The order of the low levels of Li₂H₂⁶⁺ (T shape, R = 1.25 bohr)

Two electrons move in the continuum around fixed nuclei: Li(1), Li(2) and H(2) are each a distance R from H(1), with Li(1) and Li(2) opposite and H(2) at right angles to them, where R = 1.25. In atomic units Ĥ = h₁ + h₂ + 1/r₁₂, with h = −∇²/2 − 1/r_H(1) − 3/r_Li(1) − 3/r_Li(2) − 1/r_H(2). Energies omit the nuclear repulsion, 1/1.25 + 2·3/1.25 + 2·3/1.768 + 9/2.5 ≈ 12.594. The point group is C2v, with H(1) at (0, 0, −0.16), Li(1) at (0, 1.25, −0.16), Li(2) at (0, −1.25, −0.16) and H(2) at (0, 0, 1.09). Levels are numbered 1¹A₁, 2¹A₁, … in each sector. How much of their order can be proved?

Bounds are rounded outwards (lower ones down, upper ones up). Gaps come from the printed numbers.

The states of h below −1.51 are counted by the eigenvalues above 1 of its Birman–Schwinger kernel. Expanding that in 2024 Sturmians, with a bound on the rest, shows that eigenvalue number 29 is at most 0.983, so there are only 28: 11×a₁ + 8×b₂ + 6×b₁ + 3×a₂. Gaussian orbitals |i⟩ approximate those, and 2×a₁ + b₁ + 3×b₂ + a₂ more allow for correlation. Bounds on their residuals prove h ≥ Σ eᵢ|i⟩⟨i| − 1.51(1 − P), where P projects on all 35. These are the main ones used below, with their radius about the centre of charge, their mean inverse distance from each kind of centre (which shows where they sit) and their e:

orbital | √⟨r²⟩ | ⟨1/r_H(1)⟩ | ⟨1/r_Li(1)⟩ | ⟨1/r_H(2)⟩ | e
1a₁ | 1.28 | 0.94 | 1.61 | 0.61 | −7.208
1b₂ | 1.33 | 0.83 | 1.72 | 0.58 | −7.074
2a₁ | 1.07 | 1.47 | 0.93 | 0.99 | −4.938
3a₁ | 1.40 | 0.97 | 0.66 | 1.00 | −4.023
1b₁ | 1.5 | 0.82 | 0.66 | 0.63 | −3.750
2b₂ | 1.7 | 0.65 | 0.69 | 0.69 | −3.211
4a₁ | 2.0 | 0.69 | 0.59 | 0.55 | −3.110

Without repulsion a configuration has its bare energy, the sum of its e. A state with an electron outside P is only known to lie above −7.208 − 1.51 = −8.718, a ceiling on every bound from these orbitals. Bazley's projection restores part of the repulsion: by Cauchy–Schwarz, 1/r₁₂ is at least the operator that is (Q r₁₂ Q)⁻¹ on a set Q of configurations and 0 elsewhere, so that replacement lowers every level. Here Q holds all 1225 products, and the true Ĥ in the same space gives upper bounds (20 s). Each gap is relative to the level's distance below the one-electron ion at −7.200.

level | leading configuration (uncertified) | its bare energy | lower | upper | gap
1¹A₁ | (1a₁)² 61% | −7.208 − 7.208 = −14.416 | −13.865 | −13.845 | 0.30%
1³B₂ | 1a₁ 1b₂ over 99% | −7.208 − 7.074 = −14.282 | −13.848 | −13.830 | 0.27%
1¹B₂ | 1a₁ 1b₂ 93% | −7.208 − 7.074 = −14.282 | −12.798 | −12.633 | 3.0%
2¹A₁ | (1b₂)² 57% | −7.074 − 7.074 = −14.148 | −12.775 | −12.611 | 3.0%
1³A₁ | 1a₁ 2a₁ 99% | −7.208 − 4.938 = −12.146 | −11.474 | −11.443 | 0.73%
2³B₂ | 1b₂ 2a₁ 98% | −7.074 − 4.938 = −12.012 | −11.345 | −11.317 | 0.68%
3¹A₁ | 1a₁ 2a₁ 90% | −7.208 − 4.938 = −12.146 | −11.281 | −11.177 | 2.6%
2¹B₂ | 1b₂ 2a₁ 90% | −7.074 − 4.938 = −12.012 | −11.187 | −11.091 | 2.5%
2³A₁ | 1a₁ 3a₁ 97% | −7.208 − 4.023 = −11.231 | −10.646 | −10.618 | 0.82%
4¹A₁ | 1a₁ 3a₁ 93% | −7.208 − 4.023 = −11.231 | −10.594 | −10.546 | 1.4%
3³B₂ | 1b₂ 3a₁ 96% | −7.074 − 4.023 = −11.097 | −10.513 | −10.488 | 0.76%
3¹B₂ | 1b₂ 3a₁ 92% | −7.074 − 4.023 = −11.097 | −10.500 | −10.464 | 1.1%
1³B₁ | 1a₁ 1b₁ 95% | −7.208 − 3.750 = −10.958 | −10.388 | −10.368 | 0.63%
1¹B₁ | 1a₁ 1b₁ 92% | −7.208 − 3.750 = −10.958 | −10.348 | −10.321 | 0.87%
1³A₂ | 1b₂ 1b₁ 92% | −7.074 − 3.750 = −10.824 | −10.262 | −10.244 | 0.59%
1¹A₂ | 1b₂ 1b₁ 87% | −7.074 − 3.750 = −10.824 | −10.260 | −10.241 | 0.62%
3³A₁ | 1a₁ 4a₁ 88% | −7.208 − 3.110 = −10.318 | −9.853 | −9.835 | 0.68%
4³B₂ | 1a₁ 2b₂ 90% | −7.208 − 3.211 = −10.419 | −9.844 | −9.817 | 1.0%
5¹A₁ | 1a₁ 4a₁ 84% | −7.208 − 3.110 = −10.318 | −9.832 | −9.810 | 0.84%
4¹B₂ | 1a₁ 2b₂ 54% | −7.208 − 3.211 = −10.419 | −9.805 | −9.764 | 1.6%
5³B₂ | 1b₂ 4a₁ 66% | −7.074 − 3.110 = −10.184 | −9.752 | −9.736 | 0.63%
5¹B₂ | 1b₂ 4a₁ 34% | −7.074 − 3.110 = −10.184 | −9.752 | −9.730 | 0.87%

The same calculation puts every other level at −9.728 or above, so exactly 12·1 + 10·3 = 42 states lie lower, counting each level's spin and spatial degeneracy. The proved order is {1¹A₁, 1³B₂} < {1¹B₂, 2¹A₁} < 1³A₁ < 2³B₂ < {3¹A₁, 2¹B₂} < 2³A₁ < 4¹A₁ < {3³B₂, 3¹B₂} < 1³B₁ < 1¹B₁ < {1³A₂, 1¹A₂} < {3³A₁, 4³B₂, 5¹A₁} < 4¹B₂ < {5³B₂, 5¹B₂}, with chains of overlapping enclosures in braces. Within braces, 3³A₁ lies below 5¹A₁. Repulsion puts 2³B₂ below 3¹A₁, although 1b₂ 2a₁ starts 0.134 above 1a₁ 2a₁.

Separate Temple–Lehmann bounds with correlated Gaussians narrow 1¹A₁ to [−13.8460646, −13.8460228], 1³B₂ to [−13.83039193, −13.83038383], 1¹B₂ to [−12.6475265, −12.6474632] and 2¹A₁ to [−12.62521, −12.62494]. That sharpens the order to 1¹A₁ < 1³B₂ < 1¹B₂ < 2¹A₁ < 1³A₁ < 2³B₂ < {3¹A₁, 2¹B₂} < 2³A₁ < 4¹A₁ < {3³B₂, 3¹B₂} < 1³B₁ < 1¹B₁ < {1³A₂, 1¹A₂} < {3³A₁, 4³B₂, 5¹A₁} < 4¹B₂ < {5³B₂, 5¹B₂}. Within braces, 3³A₁ lies below 5¹A₁.

Where one configuration makes up at least half of both a triplet and a singlet of the same symmetry, the best of these enclosures test Hund's rule. The means are those of the pure configuration in each spin:

configuration | levels | ⟨r₁₂⟩ | ⟨1/r₁₂⟩ | singlet − triplet | lower level
1a₁ 1b₂ | 1³B₂, 1¹B₂ | 2.40, 0.763 | 0.440, 1.81 | [1.18285733, 1.18292873] | triplet
1a₁ 2a₁ | 1³A₁, 3¹A₁ | 1.59, 1.49 | 0.713, 0.977 | [0.162, 0.297] | triplet
1b₂ 2a₁ | 2³B₂, 2¹B₂ | 1.69, 1.48 | 0.702, 0.926 | [0.130, 0.254] | triplet
1a₁ 3a₁ | 2³A₁, 4¹A₁ | 1.83, 1.74 | 0.633, 0.728 | [0.024, 0.100] | triplet
1b₂ 3a₁ | 3³B₂, 3¹B₂ | 1.84, 1.81 | 0.634, 0.684 | [−0.012, 0.049] | undecided
1a₁ 1b₁ | 1³B₁, 1¹B₁ | 1.88, 1.77 | 0.627, 0.716 | [0.020, 0.067] | triplet
1b₂ 1b₁ | 1³A₂, 1¹A₂ | 1.87, 1.85 | 0.629, 0.683 | [−0.016, 0.021] | undecided
1a₁ 4a₁ | 3³A₁, 5¹A₁ | 2.23, 2.20 | 0.534, 0.600 | [0.003, 0.043] | triplet
1a₁ 2b₂ | 4³B₂, 4¹B₂ | 2.01, 1.98 | 0.620, 0.714 | [0.012, 0.080] | triplet